Order of two Bloch levels at Γ in a body-centred cubic lattice with space group Ia3̄d

A particle in the infinite continuum has H = −∇² + V, with

V = 0.8 C₁ − C₂
C₁ = cos(2x + 2y) + cos(2x − 2y) + cyclic
C₂ = sin 3x sin 2y cos z − cos 3x sin y sin 2z + cyclic

Lengths are in units of a/2π and energies of (2πħ/a)²/2m, for a cube of side a. Reciprocal vectors G = (h, j, l) have integer entries with h + j + l even, and |G|² = h² + j² + l².

At Bloch vector k = (0, 0, 0), sector A is even under (x, y, z) → (x, y + π, −z), and odd under (−y + 3π/2, −x + π/2, z + π/2) and (x + π, −y, z). Sector B is odd under (−x, y, z + π), (y + π/2, x + π/2, z + π/2) and (z + π/2, y + π/2, x + π/2). Bound their lowest levels, E_A and E_B, and Δ = E_B − E_A. “+ cyclic” adds the two images, under x → y → z → x, of all the terms before it in its sum.

Bounds are rounded outwards (lower ones down, upper ones up), and each term in a sum's upper bound is rounded up. Percentages and bounds on Δ come from the printed numbers.

Term by term V ≥ −(0.8×6 + 1×6) = −10.8, and subdividing the cell proves V ≥ v = −3.61.

Sector A has symmetrized waves of kinetic energy 2, 6, 10, …, of which 14 are needed.

function | kinetic energy t | mean square
f₁ = cos x cos z − sin y sin z | 2 | 1/2
f₂ = cos 2x sin y sin z + cos x cos 2y cos z | 6 | 1/4
f₃ = cos 3x cos z + sin 3y sin z | 10 | 1/2
f₄ = cos x cos 3z + sin y sin 3z | 10 | 1/2
f₅ = cos 3x cos 2y cos z − cos 2x sin 3y sin z | 14 | 1/4
f₆ = cos 2x sin y sin 3z − cos x cos 2y cos 3z | 14 | 1/4
f₇ = cos 4x sin y sin z − cos x cos 4y cos z | 18 | 1/4
f₈ = cos 3x cos 3z − sin 3y sin 3z | 18 | 1/2
f₉ = sin x cos y sin 4z | 18 | 1/8
f₁₀ = sin 4x sin 2y + sin 2x sin 4y | 20 | 1/2
f₁₁ = cos 3x cos 2y cos 3z + cos 2x sin 3y sin 3z | 22 | 1/4
f₁₂ = sin 4x sin 2y cos 2z − sin 2x sin 4y cos 2z | 24 | 1/4
f₁₃ = cos 4x sin y sin 3z + cos x cos 4y cos 3z | 26 | 1/4
f₁₄ = sin 3x cos y sin 4z − sin x cos 3y sin 4z | 26 | 1/4

C₁f₁ = (1/2) f₁ + 2 f₂ + (1/2) f₃ + (1/2) f₄ + f₅ − f₆ + (1/2) f₈
C₂f₁ = −(1/4) f₂ + (1/4) f₃ − (1/4) f₅ − (1/4) f₆ − (1/4) f₇ − (1/4) f₈ + (1/2) f₉ + (1/4) f₁₀ + (1/4) f₁₁ + (1/4) f₁₂ − (1/4) f₁₃ + (1/4) f₁₄
Vf₁ = 0.4 f₁ + 1.85 f₂ + 0.15 f₃ + 0.4 f₄ + 1.05 f₅ − 0.55 f₆ + 0.25 f₇ + 0.65 f₈ − 0.5 f₉ − 0.25 f₁₀ − 0.25 f₁₁ − 0.25 f₁₂ + 0.25 f₁₃ − 0.25 f₁₄

So f₁ has energy θ = 2 + 0.4 = 2.4, and squared couplings (after normalization) w₂ = 1.85²/2 = 1.71125, w₃ = 0.15² = 0.0225, w₄ = 0.4² = 0.16, w₅ = 1.05²/2 = 0.55125, w₆ = 0.55²/2 = 0.15125, w₇ = 0.25²/2 = 0.03125, w₈ = 0.65² = 0.4225, w₉ = 0.5²/4 = 0.0625, w₁₀ = 0.25² = 0.0625, w₁₁ = 0.25²/2 = 0.03125, w₁₂ = 0.25²/2 = 0.03125, w₁₃ = 0.25²/2 = 0.03125 and w₁₄ = 0.25²/2 = 0.03125. Orthogonal to f₁, H ≥ t + v ≥ 6 − 3.61 = 2.39. By the Schur complement, any E below 2.39 with Σ w/(t + v − E) ≤ θ − E is a lower bound. At E = 1 the sum is 1.71125/1.39 + 0.1825/5.39 + 0.7025/9.39 + 0.51625/13.39 + 0.0625/15.39 + 0.03125/17.39 + 0.03125/19.39 + 0.0625/21.39 ≤ 1.232 + 0.034 + 0.075 + 0.039 + 0.005 + 0.002 + 0.002 + 0.003 = 1.392, and θ − E = 1.4, so E_A ≥ 1. Temple's inequality gives nothing from f₁, since 2.39, the bound on the sector's second level, doesn't exceed θ. V averages 0.15 in f₂, so f₁ + u f₂ has energy (2.4 + 1.85 u + 3.075 u²)/(1 + 0.5 u²), and u = −0.44 gives E_A ≤ 1.99.

Sector B starts at t = 2, 10, 12, …, of which seven are needed.

function | t | mean square
g₁ = sin(x + y) + sin(x − y) + cyclic | 2 | 3
g₂ = sin 3x cos y − cos 3x sin z + cyclic | 10 | 3/2
g₃ = sin 2x sin 2y sin 2z | 12 | 1/8
g₄ = cos 3x cos 2y sin z + sin 3x cos y cos 2z + cyclic | 14 | 3/4
g₅ = cos 4x sin y cos z + cyclic | 18 | 3/8
g₆ = sin(3x + 3y) + sin(3x − 3y) + cyclic | 18 | 3
g₇ = cos 4x sin 3y cos z − cos 4x sin y cos 3z + cyclic | 26 | 3/4

C₁g₁ = −(1/2) g₁ + g₂ + 2 g₄ + (1/2) g₆
C₂g₁ = (1/2) g₂ + 3 g₃ + g₄ − g₅ − (1/2) g₆ − (1/2) g₇
Vg₁ = −0.4 g₁ + 0.3 g₂ − 3 g₃ + 0.6 g₄ + g₅ + 0.9 g₆ + 0.5 g₇

Here θ = 2 − 0.4 = 1.6, and w₂ = 0.3²/2 = 0.045, w₃ = 3²/24 = 0.375, w₄ = 0.6²/4 = 0.09, w₅ = 1²/8 = 0.125, w₆ = 0.9² = 0.81 and w₇ = 0.5²/4 = 0.0625. E must stay below 10 − 3.61 = 6.39. At E = 1.44 the sum is 0.045/4.95 + 0.375/6.95 + 0.09/8.95 + 0.935/12.95 + 0.0625/20.95 ≤ 0.010 + 0.054 + 0.011 + 0.073 + 0.003 = 0.151, and θ − E = 0.16, so E_B ≥ 1.44. Temple's inequality, with variance Σw = 1.5075, gives 1.6 − 1.5075/4.79 ≥ 1.28. V averages 0 in g₆, so g₁ + u g₆ has energy (1.6 + 1.8 u + 18 u²)/(1 + u²), and u = −0.055 gives E_B ≤ 1.56.

So far −0.55 ≤ Δ ≤ 0.56, which leaves the order open. Now let P project on a sector's n functions of least kinetic energy, listed above or not. Ritz's upper bound ignores the rest. Schur's lower bound keeps the couplings to them, but lowers V to −3.61 among them. Aronszajn's lowers W = V + 3.61 ≥ 0 to WP(PWP)⁻¹PW, and also bounds the second level, which Temple's inequality needs.

sector | n | Ritz (upper) | Schur | Aronszajn | Temple | (upper − best lower)/splitting | time
A | 1 | 2.40 | 1.00 | 1.23 | −0.03 | 293% | 3 ms
A | 4 | 1.98 | 1.86 | 1.86 | 1.66 | 30% | 4 ms
A | 11 | 1.907 | 1.890 | 1.890 | 1.841 | 4.3% | 5 ms
A | 26 | 1.89341 | 1.89284 | 1.89285 | 1.88908 | 0.14% | 6 ms
A | 58 | 1.8929056 | 1.8928996 | 1.8928997 | 1.8928257 | 0.0015% | 12 ms
B | 1 | 1.60 | 1.45 | 1.45 | 1.28 | 38% | 4 ms
B | 3 | 1.560 | 1.473 | 1.476 | 1.407 | 21% | 5 ms
B | 8 | 1.49433 | 1.49393 | 1.49394 | 1.49255 | 0.098% | 5 ms
B | 19 | 1.493986 | 1.493974 | 1.493974 | 1.493905 | 0.0030% | 5 ms
B | 42 | 1.49397551 | 1.49397550 | 1.49397550 | 1.49397543 | 2.5×10⁻⁶% | 7 ms

Hence −0.39893010 ≤ Δ ≤ −0.39892419, and B is lower. Among all the levels at this k (uncertified), E_A is shared by bands 8 to 10 and E_B is band 7.

First-order perturbation theory gives Δ = −0.8. Second order gives 2.4 − 1.71125/4 − 0.1825/8 − 0.7025/12 − 0.51625/16 − 0.0625/18 − 0.03125/20 − 0.03125/22 − 0.0625/24 ≈ 1.8495 for A, which is provably too low, by about 11% of |Δ|. For B it gives 1.6 − 0.045/8 − 0.375/10 − 0.09/12 − 0.935/16 − 0.0625/24 ≈ 1.4883, which is provably too low, by about 1.4% of |Δ|.

Against E_B ≈ 1.4939755, at n = 8 the Ritz value, 1.4943208, is 0.0003453 too high and the Schur bound, 1.4939319, is 0.0000436 too low. The omitted part of the state has mean kinetic energy 38 and mean potential 0.5 (uncertified), where the bound assumes −3.61. Giving every omitted function the least of their kinetic energies, 30, makes the Schur bound 1.4937900, which multiplies its error by 4.3. Using the floor −10.8 instead makes the Schur bound 1.4938220, which multiplies its error by 3.5.